Ground-state bootstrap of coupled anharmonic modes

On the whole of ℝ², with ħ = 1, H = ½(p_x² + p_y²) + V and
  V = 0.1x⁴ + 0.5y² + 0.1y⁴ + x²y² + 0.25xy + 0.1xy².
Bound the ground energy E₀ on both sides.

Bounds, including derived ones, are rounded outwards (lower ones down, upper ones up). Widths, growth factors and percentages come from the printed numbers, and keep two significant digits.

The partial derivatives of V are
  V_x = 0.4x³ + 2xy² + 0.1y² + 0.25y
  V_y = 2x²y + 0.4y³ + 0.2xy + 0.25x + y
Stationarity, ⟨[H, O]⟩ = 0, gives
  O = xp_x: ⟨p_x²⟩ = 0.4⟨x⁴⟩ + 2⟨x²y²⟩ + 0.1⟨xy²⟩ + 0.25⟨xy⟩
  O = yp_y: ⟨p_y²⟩ = 2⟨x²y²⟩ + 0.4⟨y⁴⟩ + 0.2⟨xy²⟩ + 0.25⟨xy⟩ + ⟨y²⟩
  O = p_x: 0.4⟨x³⟩ + 2⟨xy²⟩ + 0.1⟨y²⟩ + 0.25⟨y⟩ = 0
  O = p_y: 2⟨x²y⟩ + 0.4⟨y³⟩ + 0.2⟨xy⟩ + 0.25⟨x⟩ + ⟨y⟩ = 0
So E₀ = ⟨ε⟩, with ε = 0.3x⁴ + 3x²y² + 0.3y⁴ + 0.25xy² + 0.5xy + y².

Every state has ⟨O†O⟩ ≥ 0, and the ground state also has ⟨O†[H, O]⟩ ≥ 0, as O cannot lower its energy. For O = ∂_x + W, with a polynomial W, these are ⟨P⟩ ≥ 0 and ⟨N⟩ ≥ 0, where
  P = xV_x + W² − W_x, N = ½V_xx − 2WV_x + 0.5|∇W|², and likewise in the other variables.

From below:
  O = ∂_x + 0.7x + 0.1y: P₁ = 0.4x⁴ + 2x²y² + 0.1xy² + 0.49x² + 0.39xy + 0.01y² − 0.7
  O = ∂_y + 0.1x + 1.2y + 0.1xy: P₂ = 2.01x²y² + 0.4y⁴ + 0.02x²y + 0.44xy² + 0.01x² + 0.49xy + 2.44y² − 0.1x − 1.2
  ε − 0.5P₁ − 0.5P₂ = 0.1x⁴ + 0.995x²y² + 0.1y⁴ − 0.01x²y − 0.02xy² − 0.25x² + 0.06xy − 0.225y² + 0.05x + 0.95
This equals 0.73 + vᵀGv, where the positive pivots of G's Gaussian elimination show that it is a sum of squares:
  v = (y², xy, x², x, 1), G = [0.1, 0, 0.074, −0.01, −0.1125; 0, 0.847, 0, −0.005, 0.03; 0.074, 0, 0.1, 0, −0.14; −0.01, −0.005, 0, 0.03, 0.025; −0.1125, 0.03, −0.14, 0.025, 0.22], pivots ≈ 0.10, 0.85, 0.045, 0.028, 0.0018
Hence E₀ ≥ 0.73.

From above:
  O = ∂_x + 1.6x: N₃ = −1.28x⁴ − 6.4x²y² − 0.32xy² + 0.6x² − 0.8xy + y² + 1.28
  O = ∂_y + 2y: N₄ = −8x²y² − 1.6y⁴ − 0.8xy² + x² − xy − 3.4y² + 0.1x + 2.5
  −ε − 0.35N₃ − 0.27N₄ + 0.04V_x = 0.148x⁴ + 1.4x²y² + 0.132y⁴ + 0.016x³ + 0.158xy² − 0.48x² + 0.05xy − 0.428y² − 0.027x + 0.01y − 1.123
This equals −1.53 + vᵀGv:
  v = (y², xy, x², y, x, 1), G = [0.132, 0, 0.136, 0, 0.00768, −0.222; 0, 1.128, 0, 0.07132, 0.0021, 0.025; 0.136, 0, 0.148, −0.0021, 0.008, −0.241; 0, 0.07132, −0.0021, 0.016, 0, 0.005; 0.00768, 0.0021, 0.008, 0, 0.002, −0.0135; −0.222, 0.025, −0.241, 0.005, −0.0135, 0.407], pivots ≈ 0.13, 1.1, 0.0079, 0.011, 0.0015, 0.014
Hence E₀ ≤ 1.53.

Give weight 1 to x and y and weight 2 to each momentum. Both conditions, for all O up to a total weight, and stationarity, for products of two such O, form a semidefinite program in the moments. Its least and greatest ⟨H⟩ bound E₀, and its duals are checked exactly. The width between the bounds is relative to the zero-point energy, E₀ − min V ≈ 1.05.

constraints | free moments | lower | upper | width | seconds
⟨V⟩ with position moments only | 14 | −0.0018 | none | — | 0.01
weight 2, without ⟨O†[H, O]⟩ ≥ 0 | 11 | 0.803 | none | — | 0.02
weight 2 (8 operators) | 17 | 0.803 | 1.493 | 0.66 | 0.04
weight 3 (16 operators) | 35 | 1.0429 | 1.071 | 0.027 | 0.1
weight 4 (30 operators) | 52 | 1.045210 | 1.04561 | 3.8×10⁻⁴ | 0.5
weight 5 (50 operators) | 85 | 1.04522483 | 1.04522551 | 6.5×10⁻⁷ | 3
weight 6 (80 operators) | 115 | 1.04522488 | 1.04522490 | 1.9×10⁻⁸ | 11

Trial states give E₀ ≤ 1.061 (Hartree product) and E₀ ≤ 1.04522489 (44 oscillator states a variable). The bootstrap's upper bound passes the first at weight 4.

With constraints left out at weight 4, each bound's distance from the opposite end of the best interval, [1.04522488, 1.04522489], grows by the factor in brackets:

restriction | lower | upper
momenta appear in no product | 1.0396 (×380) | 1.439 (×1000)
no O above weight 2 mixes variables | 1.032 (×890) | 1.099 (×140)
⟨O†O⟩ only without momenta | 0.880 (×11000) | 1.109 (×170)
⟨O†[H, O]⟩ ≥ 0 only to weight 3, stationarity kept | 1.0429 (×160) | 1.071 (×67)
⟨O†O⟩ only to weight 3 | 1.0433 (×130) | 1.0533 (×21)

The same constraints bound other means. The further columns are uncertified.

mean of | certified at weight 4 | a loose optimum at weight 2, without ⟨O†[H, O]⟩ ≥ 0 | Hartree product state
x | [−0.02644, −0.02560] | −0.024 | −0.029
y | [0.00368, 0.00419] | 0.0039 | 0.0031
x² | [0.4784, 0.4797] | 0.75 | 0.46
y² | [0.34003, 0.34065] | 0.42 | 0.33
xy | [−0.02392, −0.02316] | −0.054 | 0 within 10⁻⁴
x⁴ | [0.6554, 0.6578] | 0.87 | 0.60
p_x² | [0.53516, 0.53564] | 0.34 | 0.55

The covariance of x and y is in [−0.02383, −0.02304], so they are anticorrelated. The variance of y is at least 0.34, so the dipole sum rule makes its polarizability at least 4 × 0.34² ≥ 0.462. A Gaussian with variances 0.46 and 0.33, centred at (−0.03, 0), gives E₀ ≤ 1.0631, above the best upper bound by 1.7% of the zero-point energy.